Partition function of an Ising spin glass on the complete bipartite graph K(3,4)

Spins σ = ±1 on sites a to g have H = −ΣJσσ′ over 12 bonds.
J = 1: ad, af, ag, bd, be, bf, bg, cg
J = −1: ae, cd, ce, cf
Bound ln Z at kT = 2.

Bounds are rounded outwards (lower ones down, upper ones up), and the gaps between them come from the printed numbers.

As a trial state, keep only the tree af, ag, bd, bf, cd, ce. Correlations multiply along it, with t = tanh(1/2) = 0.46212, so the other bonds' J⟨σσ⟩ are: ad via fb, t³; ae via fbdc, −t⁵; be via dc, t³; bg via fa, t³; cf via db, t³; cg via dbfa, −t⁵. Gibbs–Bogoliubov adds (4t³ − 2t⁵)/T to 7 ln 2 + 6 ln cosh(1/2), so ln Z ≥ 5.749. Retuning the tree's correlations gives 5.893, with bf moving most, to 0.76.

If a random tree contains each bond with probability ρ, then H is the mean of tree models with couplings J/ρ, and convexity bounds ln Z from above. With the two trees
ae, af, bf, bg, cd, cg
ad, ag, bd, be, ce, cf
equally likely, ln Z ≤ 7 ln 2 + 6 ln cosh(1) ≤ 7.455. Over all 432 spanning trees, ρ is the effective resistance: 1/2 on every bond. That gives 7.455.

Any n sites can hold Σρ ≤ n − 1, and within that limit the best ρ evens out |J|/ρ. The densest part is the whole graph, with Σ|J| = 12 for six tree bonds. So ln Z ≤ 7 ln 2 + 6 ln cosh(1) ≤ 7.455, whatever the signs.

Splitting Z by the relative signs of some spins merges them into one, which feels the sum of their fields. Each line bounds one branch's ln Z with its own best ρ, after any constant ΣJσσ′/T among the merged spins.
a = c: field −2e + 2g; 6 ln 2 + 3 ln cosh(1) + 2 ln cosh(1/2) ≤ 5.7005
a = −c: field 2d + 2f; 6 ln 2 + 3 ln cosh(1) + 2 ln cosh(1/2) ≤ 5.7005
a = c = b: field d − e + f + 3g; 5 ln 2 + ln cosh(3/2) + 3 ln cosh(1/2) ≤ 4.682
a = c = −b: field −d − 3e − f + g; 5 ln 2 + ln cosh(3/2) + 3 ln cosh(1/2) ≤ 4.682
a = −c = b: field 3d + e + 3f + g; 5 ln 2 + 2 ln cosh(3/2) + 2 ln cosh(1/2) ≤ 5.417
a = −c = −b: field d − e + f − g; 5 ln 2 + 4 ln cosh(1/2) ≤ 3.947
The table sums Z over the branches, giving each its own retuned tree for the lower bound. The spins are picked greedily for the upper bound, in an untimed search. Gaps are relative to ln Z − 7 ln 2, which by enumeration is 1.348.
spins merged | ln Z ≥ | ln Z ≤ | gap | time
ac | 6.138 | 6.394 | 19% | 0.04 s
acb | 6.200 | 6.201 | 0.074% | <0.01 s

Of 18 rings of 4 bonds, 10 are frustrated. Enumeration gives the levels −8 (×2), −6 (×8), −4 (×16), −2 (×24), … and ln Z = 6.200. Bethe's choice ρ = 1 gives 6.293, which the bounds already show to be too high. At other temperatures, without branching, ln Z is bounded as follows.
T | tree ≥ | exact | reweighted ≤
8 | 4.89 | 4.95 | 5.04
4 | 5.05 | 5.22 | 5.58
1 | 9.10 | 9.24 | 12.81
1/2 | 16.75 | 16.77 | 24.70